Anharmonic zero-point energy of trifluoroamine

In dimensionless normal coordinates q ∈ ℝ⁶, without rotational and Coriolis terms, model trifluoroamine (SMILES FN(F)F) by H = Σωᵢ(pᵢ² + qᵢ²)/2 + V₃ + V₄ + 0.2Σqᵢ⁶, with pᵢ = −i∂ᵢ. In cm⁻¹, ω₁ = 1047 (mixed), ω₂ = 890 (N–F stretch), ω₃ = 890 (N–F stretch), ω₄ = 651 (bend), ω₅ = 490 (bend) and ω₆ = 490 (bend), and

V₃ = −17q₁³ − 30q₁²q₄ − 99(q₁q₂² + q₁q₃²) + 48(q₁q₂q₅ + q₁q₃q₆) − 26q₂³ − 35(q₂²q₄ + q₃²q₄) + 77q₂q₃² − 43q₂q₃q₆ + 33(q₂q₄q₅ + q₃q₄q₆) − 16q₄³ − 33(q₄q₅² + q₄q₆²) + 26q₅q₆²,
V₄ = −0.45q₁⁴ + 9.8(q₁²q₂² + q₁²q₃²) + 1.3q₁²q₄² + 3(q₂⁴ + q₃⁴) + 6.1q₂²q₃² + 0.78(q₂²q₅² + q₃²q₆²) − 2.9(q₂²q₆² + q₃²q₅²) + 0.34(q₄⁴ + q₅⁴ + q₆⁴) + 2.5(q₄²q₅² + q₄²q₆²) + 0.68q₅²q₆².

These are the leading terms, rounded, of a fit to B3LYP/def2-TZVPP gradients (dropping the other terms can break the symmetry), and the sextic wall is added by hand. Bound the lowest eigenvalue E. All claims are about this model, not about experiment.

Bounds, including any figure marked "at least", are rounded outwards (lower ones down, upper ones up), and the threshold for t is rounded up. Widths and percentages come from the printed numbers.

The wall is needed. Without it, the potential along q = t(1, 0, 0, 0, 0, 0) is 523.5t² − 17t³ − 0.45t⁴, negative beyond t = 20.1, so a wave packet moved out there has arbitrarily low energy.

The harmonic ground state has energy 2229, plus ¾(−0.45 + 6 + 1.02) + ¼(19.6 + 1.3 + 6.1 + 1.56 − 5.8 + 5 + 0.68) = 12.0375 from V₄ and 2.25 from the wall. So E ≤ 2243.2875. At second order, V₃'s mean slopes lower this by 124.5²/2094 + 0.5²/1780 + 107²/1302 + 13²/980 = 16.37, and its three-quantum states by 3.90 (0.87 from q₁q₂²). The result, 2223.02, is no bound.

For polynomials Wᵢ(q), ‖(∂ᵢ + Wᵢ)ψ‖² ≥ 0 says that pᵢ² ≥ ∂ᵢWᵢ − Wᵢ². So E ≥ L if the potential plus Σωᵢ(∂ᵢWᵢ − Wᵢ²)/2 − L is a sum of squares. A semidefinite program finds W and Gram matrices of sizes 50 and 34, which are then made exact and checked. The slack is the distance from L to the best upper bound, 2223.14, relative to the 20.1 by which the harmonic state lies above that.

terms in Wᵢ | coefficients | L | slack | time
linear | 24 | 1607.9 | 3060% | 800 ms
linear, and qᵢ², qᵢ³ | 34 | 1917.3 | 1520% | 900 ms
any quadratic (without qᵢ³) | 92 | 2209.7 | 67% | 1.1 s
cubic in qᵢ and one other mode | 132 | 2173.2 | 248% | 1.2 s
any cubic | 268 | 2221.9 | 6.2% | 3.0 s

Ritz's method gives E ≤ 2227.06 with up to 2 quanta (28 states), 2223.17 with up to 4 quanta (210 states) and 2223.14 with up to 6 quanta (924 states). Up to 10 quanta change none of these digits.

The last certificate's largest terms are

W₁ ≈ 0.999q₁ − 0.075 − 0.036q₃² − 0.035q₂²
W₂ ≈ q₂ − 0.069q₁q₂ − 0.029q₂² + 0.028q₃²
W₃ ≈ 0.999q₃ − 0.068q₁q₃ + 0.059q₂q₃ − 0.026q₃q₄
W₄ ≈ 1.001q₄ − 0.106 − 0.024q₄² − 0.021q₆²
W₅ ≈ q₅ − 0.039q₄q₅ + 0.028q₁q₂ + 0.018q₂q₄
W₆ ≈ q₆ − 0.039q₄q₆ + 0.034q₅q₆ + 0.026q₁q₃

To first order, −99q₁q₂² calls for 2·(−99)/2827 = −0.070 as the coefficient of q₁q₂ in W₂; the optimum has −0.069. The dual program is a relaxation: it minimizes the energy over moments of q that obey just these inequalities. The next table gives the fall in L when one Wᵢ alone is kept linear, and uncertified moments for linear W / cubic W / the best Ritz state.

mode | loss | ⟨q⟩ | ⟨q²⟩ | ⟨q⁴⟩
1 (1047) | 19 | 0.098 / 0.120 / 0.119 | 0.746 / 0.518 / 0.517 | 7.95 / 0.79 / 0.81
2 (890) | 34 | −0.028 / 0.001 / 0.001 | 0.792 / 0.506 / 0.505 | 13.22 / 0.76 / 0.76
3 (890) | 26 | 0 | 0.725 / 0.506 / 0.505 | 15.76 / 0.76 / 0.76
4 (651) | 13 | 0.176 / 0.166 / 0.165 | 0.910 / 0.532 / 0.530 | 9.53 / 0.85 / 0.85
5 (490) | 0.56 | −0.016 / −0.027 / −0.027 | 0.774 / 0.505 / 0.504 | 6.38 / 0.76 / 0.76
6 (490) | 1.1 | 0 | 0.846 / 0.506 / 0.505 | 10.39 / 0.77 / 0.76

Of the first row's slack, the second row (one-mode terms) removes 50%, and the fourth (those and pairs of modes) 92%. For this model of trifluoroamine, 2221.9 ≤ E ≤ 2223.14, a width of 0.056% of E. The harmonic value 2229 is too high by at least 5.8, and the second-order one is not excluded. With the wall raised from 0.2, the same methods give [2224.8, 2227.9] (width 3.1) at 0.6 and [2234.6, 2243.3] (width 8.7) at 2.

Gaps and ratios use the printed bounds unless stated. Intermediate decimals and uncertified values are each rounded from full precision. The final lower bound is the row 'any cubic', and needs its whole certificate, not just the terms printed.